Casimir inequalities for a spin-½ Heisenberg strip with two sites, one hexagon and two heptagons per cell

Each cell n ∈ ℤ has spins aₙ and bₙ of length ½ (ħ = 1), and

H = Σₙ [aₙ·bₙ₊₁ + bₙ·aₙ₊₂ + aₙ·aₙ₊₂].

Bound the ground-state energy per cell, e, in exact rationals by adding angular momenta.

Bounds and percentage ranges are rounded outwards (lower ends down, upper ends up), but a fraction's decimal after ≈ is rounded to the nearest. The gap and percentages come from the printed bounds.

Averaged over n, let x = ⟨aₙ·bₙ₊₁ + bₙ·aₙ₊₂⟩/2 and y = ⟨aₙ·aₙ₊₂⟩, so that e = 2x + y. A block here is two groups of spins, with one coupling inside each and one between them. The pairs in a group of total length A add up to [A(A + 1) − Σs(s + 1)]/2, and groups of lengths A ≥ B have a scalar product in [−B(A + 1), AB]. A block's lowest level, averaged over its images under the lattice's symmetries, is a linear inequality on the means, and a linear program combines these.

Single bonds give x ≥ −3/4 and y ≥ −3/4, so e ≥ −3/2 − 3/4 = −9/4 = −2.25.

Blocks of three spins:
- b₂·(a₁ + a₄) ≥ −½×(1 + 1), so x ≥ −1/2 (the last optimum had −3/4).
- a₃·(a₁ + b₁) ≥ −½×(1 + 1), so x + y ≥ −1 (was −3/2).
Then e = x + (x + y) ≥ −1/2 − 1 = −3/2 = −1.5. An optimal point is x = −1/2, y = −1/2.

Blocks of four spins:
- a₃·(a₁ + b₁ + b₄) ≥ −½×(3/2 + 1), so 2x + y ≥ −5/4 (was −3/2).
Then e = (2x + y) ≥ −5/4 = −1.25. An optimal point is x = −5/12, y = −5/12. Such blocks of five or six gain nothing in x and y alone.

Bring in the uncoupled p = ⟨aₙ·bₙ + bₙ·aₙ₊₁⟩/2, q = ⟨aₙ·aₙ₊₁⟩, r = ⟨bₙ·bₙ₊₃⟩ and t = ⟨aₙ·bₙ₊₃ + bₙ·aₙ₊₄⟩/2, which must cancel in the end:
- a₃·(a₁ + b₁ + b₄ + a₅) ≥ −½×(2 + 1), so x + y ≥ −3/4 (was −5/6).
- With a₁ + b₁ + b₄ of length ½ or 3/2, 3 a₃·(a₁ + b₁ + b₄) + a₁·b₁ + a₁·b₄ + b₁·b₄ is at least −9/4 − 3/4 = −3 or −15/4 + 3/4 = −3, so 6x + 3y + p + r + t ≥ −3.
- With a₁ + b₂ of length 0 or 1, −2 a₂·(a₁ + b₂) + a₁·b₂ is at least 0 − 3/4 = −3/4 or −1 + 1/4 = −3/4, so x − 2p − 2q ≥ −3/4.
- With a₁ + a₂ of length 0 or 1, −2 b₁·(a₁ + a₂) + a₁·a₂ is at least 0 − 3/4 = −3/4 or −1 + 1/4 = −3/4, so −4p + q ≥ −3/4.
- With a₁ + b₁ of length 0 or 1, −2 b₄·(a₁ + b₁) + a₁·b₁ is at least 0 − 3/4 = −3/4 or −1 + 1/4 = −3/4, so p − 2r − 2t ≥ −3/4.
Then e = (1/21)(x + y) + (20/63)(6x + 3y + p + r + t) + (1/21)(x − 2p − 2q) + (2/21)(−4p + q) + (10/63)(p − 2r − 2t) ≥ −1/28 − 20/21 − 1/28 − 1/14 − 5/42 = −17/14 ≈ −1.2143. An optimal point is x = −13/28, y = −2/7, p = 5/28, q = −1/28, r = 1/4, t = 3/14.

All two-group blocks of up to six among nine consecutive spins (ordered a₁, b₁, a₂, …), with 12 unknowns, give e ≥ −1.1894 from 10 inequalities, a separate certificate that is not printed. The uncoupled p, q, r and t were picked with hindsight, by trying subsets of the means in this program's certificate.

From above, take products of blocks in which two groups at full length are coupled to their least total spin. The projection theorem gives the moments, and a bond between blocks has their product. Periods of 1, 2, 3 and 4 cells were searched.
- Single spins, repeated every three cells: point a₁, b₁, b₃ up and a₂, b₂, a₃ down. Then x = −1/4 and y = (−2×1/4 + 1/4)/3 = −1/12, so e ≤ −7/12 ≈ −0.5833.
- Pairs, repeated every cell: couple a₁ with b₂ to a singlet, so that ⟨a₁·b₂⟩ = −3/4. Then x = (−3/4 + 0)/2 = −3/8 and y = 0, so e ≤ −3/4 = −0.75.
- Up to five spins: nothing lower was found.

Numerically, locally translation-invariant density matrices on 10 spins certify e ≥ −1.086 (0.7 s for the best cluster tried), and a matrix-product state of bond dimension 32 certifies e ≤ −1.001 (2 s). The gap between the rational bounds −1.1894 (from all two-group blocks) and −3/4 is 0.439, about 44% of |e| ≈ 1.001. By the numerical bounds, the rational lower bound's own error is 23 to 43% of that gap.

The matrix-product state has x = −0.392, y = −0.218, p = 0.115, q = −0.057, r = 0.171 and t = 0.146 (uncertified). Its excess over −17/14, which includes its own error, is the sum of each inequality's slack times its multiplier:

inequality | slack | multiplier | product
x + y ≥ −3/4 | 0.140 | 1/21 | 0.007
6x + 3y + p + r + t ≥ −3 | 0.426 | 20/63 | 0.135
x − 2p − 2q ≥ −3/4 | 0.242 | 1/21 | 0.012
−4p + q ≥ −3/4 | 0.233 | 2/21 | 0.022
p − 2r − 2t ≥ −3/4 | 0.231 | 10/63 | 0.037

These products, from the rounded means, add up to 0.213.

With coupling J on the y bonds, e = 2x + Jy. Keep to coupled pairs. Other blocks then matter too:
- a₃·(a₁ + a₅) ≥ −½×(1 + 1), so y ≥ −1/2.

J | optimal x, y | e ≥
0 to 2 | −1/2, −1/4 | −1 − (1/4)J
2 to 4 | −1/4, −1/2 | −1/2 − (1/2)J